Bound states of a waveguide junction with three leads

· · · · · · ← A ·
· · · · · · · B C
· · · · · · · D ·
· · · · · · E F ·
· · · · · G H · ·
· · · I J K · · ·
· L M N · O → · ·
← P · · · · · · ·

The lettered columns are 4, 5, 3, 5, 4, 4, 4 and 5 wide, and the rows, from the top, 4, 3, 5, 3, 5, 4, 5 and 5 high. Each arrow continues its row or column to infinity. With hard walls, bound the eigenvalues λₙ of −∇² below the continuum.

Bounds are rounded outwards (lower ones down, upper ones up). Gaps and binding energies come from the printed numbers.

The leads are 4 and 5 wide, so the continuum's edge is π²/25 = 0.3947842. Hersch's method gives each shared border its own number p, and adds p∫ψ² over that border to the energy on one side and −p∫ψ² on the other, which changes nothing in total. Each piece then separates into intervals with these Robin coefficients at their ends (∞ at walls), and λ₁ is at least the lowest piece's level. The table gives each interval's two coefficients and its ground state, with rounded constants and coordinates measured within the piece, and adds up the exact levels, each rounded down.

piece | x ends: ground state | y ends: ground state | level ≥
A | (0.54, ∞): sin(0.580(4−x)) | (−0.27, ∞): sinh(0.123(4−y)) | 0.336 − 0.016 = 0.320
B | (∞, 0.88): sin(0.630x) | (−0.27, 0.27): exp(−0.27y) | 0.396 − 0.073 = 0.323
C | (−0.88, ∞): sinh(0.880(5−x)) | (∞, ∞): sin(πy/3) | −0.774 + 1.096 = 0.322
D | (∞, ∞): sin(πx/4) | (−0.54, 0.27): cosh(0.542(5−y) + 0.55) | 0.616 − 0.294 = 0.322
E | (∞, 0.49): sin(0.570x) | (−0.34, ∞): sinh(0.0818(3−y)) | 0.325 − 0.007 = 0.318
F | (−0.49, ∞): sinh(0.467(4−x)) | (∞, 0.54): sin(0.735y) | −0.219 + 0.539 = 0.320
G | (∞, 0.06): sin(0.428x) | (0.11, ∞): sin(0.372(5−y)) | 0.182 + 0.138 = 0.320
H | (−0.06, ∞): sin(0.350(4−x)) | (∞, 0.34): sin(0.445y) | 0.122 + 0.197 = 0.319
I | (∞, −0.29): sin(0.205x) | (0.32, ∞): sin(0.529(4−y)) | 0.042 + 0.279 = 0.321
J | (0.29, −0.54): cosh(0.541x + 0.60) | (∞, ∞): sin(πy/4) | −0.294 + 0.616 = 0.322
K | (0.54, ∞): sin(0.580(4−x)) | (0.09, −0.11): cosh(0.124y + 0.92) | 0.336 − 0.016 = 0.320
L | (∞, 0.07): sin(0.433x) | (0.09, ∞): sin(0.363(5−y)) | 0.187 + 0.131 = 0.318
M | (−0.07, −0.22): cosh(0.274x − 0.26) | (∞, ∞): sin(πy/5) | −0.076 + 0.394 = 0.318
N | (0.22, ∞): sin(0.635(3−x)) | (∞, −0.32): sinh(0.285y) | 0.402 − 0.082 = 0.320
O | (∞, 0.27): sin(0.514x) | (∞, −0.09): sin(0.243y) | 0.263 + 0.059 = 0.322
P | (0.27, ∞): sin(0.514(4−x)) | (∞, −0.09): sin(0.243y) | 0.263 + 0.059 = 0.322

The leads at O and P, with p = −0.27, have π²/25 − 0.27² ≥ 0.321 and the lead at A, with p = −0.54, has π²/16 − 0.54² ≥ 0.325. So λ₁ ≥ 0.318.

Cutting off a lead 1.5 widths down with a Robin wall of coefficient κ leaves a tail that costs at least its threshold minus κ². So λₙ is at least the smaller of that and the cut region's n-th level, which finite elements bound by Lehmann–Goerisch. The same functions, with tails that decay at the rate κ, give upper bounds. Binding is the edge minus the upper bound.

n | widest lead's κ | lower | upper | binding/edge | gap/binding
1 | 0.02669 | 0.3940606 | 0.3940696 | 0.18% | 1.3%
2 | 0.01368 | 0.394583 | 0.394596 | 0.048% | 6.9%

Neumann cuts at the arrows' tails (Robin ones in narrower leads) leave level 3 at or above 0.4353, so exactly two levels lie below the edge. The maps give the trial probabilities in percent (uncertified), with the sign of ψ, or ± where both signs matter.

n = 1, with 75% in the leads:
 ·  ·  ·  ·  ·  · <1  ·
 ·  ·  ·  ·  ·  · <1 <1
 ·  ·  ·  ·  ·  · <1  ·
 ·  ·  ·  ·  · <1 <1  ·
 ·  ·  ·  · <1 <1  ·  ·
 ·  · <1 <1 <1  ·  ·  ·
 8  6 <1  · <1  ·  ·  ·
11  ·  ·  ·  ·  ·  ·  ·

n = 2, with 85% in the leads:
 ·  ·  ·  ·  ·  · <1  ·
 ·  ·  ·  ·  ·  · <1 <1
 ·  ·  ·  ·  ·  · <1  ·
 ·  ·  ·  ·  · <1 <1  ·
 ·  ·  ·  · +3 +2  ·  ·
 ·  · <1 <1 +4  ·  ·  ·
<1 <1 <1  · +6  ·  ·  ·
<1  ·  ·  ·  ·  ·  ·  ·